Delsarte–Yudin bounds for 30 axes on ℝP² with the soft-core repulsion 1/(1 + (r/0.8)⁶)

N = 30 undirected axes in ℝ³ act as classical particles. Two at an angle θ have the distance r = sin θ. The energy E sums 1/(1 + (r/0.8)⁶) over all 435 pairs, and E₀ is its minimum. Particles may coincide.

Bounds, including those on the energy's second difference in N, are rounded outwards (lower ones down, upper ones up). Gaps and the slack on the trial come from the printed bounds.

Write 1/(1 + (r/0.8)⁶) as f(t), with t = cos²θ. The zonal polynomials of ℝP² are P₁ = (3t − 1)/2, P₂ = (35t² − 30t + 3)/8, P₃ = (231t³ − 315t² + 105t − 5)/16, P₄ = (6435t⁴ − 12012t³ + 6930t² − 1260t + 35)/128, P₅ = (46189t⁵ − 109395t⁴ + 90090t³ − 30030t² + 3465t − 63)/256, … By the addition theorem, each structure factor S_k = 1 + (1/15) Σ_pairs P_k(t) is a sum of squares. For h = Σ c_k P_k,
E = 450 c₀ − 15 h(1) + Σ_pairs (f − h) + 15 Σ_(k≥1) c_k S_k,
so E₀ ≥ 450 c₀ − 15 h(1) if h ≤ f and c₁, c₂, … ≥ 0. Numerically f = 0.498 + 0.631 P₁ − 0.0167 P₂ − 0.123 P₃ − 0.0140 P₄ + 0.0215 P₅ + 0.00708 P₆ + … The negative P₂ term rules out h = f.

Linear programs find h, and interval arithmetic proves h ≤ f. The dual optimum (uncertified) gives a particle w partners at each contact point t, and its first negative S_k shows the least degree worth trying next.
degree | t (w) with w ≥ 0.01 | f(t) | lower bound | next S_k ≤ −0.002 (k ≤ 30) | seconds
1 | 0.194 (24.8), 1 (4.2) | 0.334, 1 | 186.9685 | S₄ = −0.094 | 0.04
4 | 0.2 (25), 1 (4) | 0.339, 1 | 186.984126 | – | 0.04

The best of 300 descents puts the particles on 6 sites, to within r = 0.02: 6 sites holding 5. Pairs of sites lie at t = 1/5 (×15). Its S_k start 0, 0, 13, 0, 4.0, 10. Its verified energy gives 186.984126 ≤ E₀ ≤ 186.984127. Random positions average 216.66, so the correlation energy (the amount that the upper bound saves) is 29.68. Relative to the correlation energy, the gap is 0.053% at degree 1 and under 0.0001% at 4.

A short certificate is exactly
h = 0.448849 + 0.53128 P₁ + 0.01987 P₄,
with h ≤ f proved on 14 subintervals. It has h(1) = 0.999999 against f(1) = 1, so E₀ ≥ 186.98206. Its slack on the trial is 0.00207. From unrounded values, the S_k supply under 0.1% of that. The table shares out the rest, assigning the trial's pairs to the nearest local minimum of f − h.
t | P₁, P₄ | f | h | pairs | share of slack
0.2 | −0.2, −0.2 | 0.338624 | 0.338619 | 375 | 97.1%
1 | 1, 1 | 1.000000 | 0.999999 | 60 | 2.9%

The same h gives E₀ ≥ 0.2244245N² − 0.4999995N for every N.
N | lower | trial's sites × occupancy | upper
28 | 161.948 | 4×5 + 2×4 | 162.192
29 | 174.241 | 5×5 + 1×4 | 174.392
30 | 186.98206 | 6×5 | 186.984127
31 | 200.171 | 1×6 + 5×5 | 200.334
32 | 213.810 | 2×6 + 4×5 | 214.064
With the best bounds for 30, this puts E₀(31) − 2E₀(30) + E₀(29) between 0.44 and 0.76.

Must particles come close? If all pairs have r ≥ r₀, h ≤ f is only needed there, and degree 30 gives E ≥ 187.0343 for r₀ = 0.02. That exceeds the upper bound, so every ground state has a pair with r < 0.02.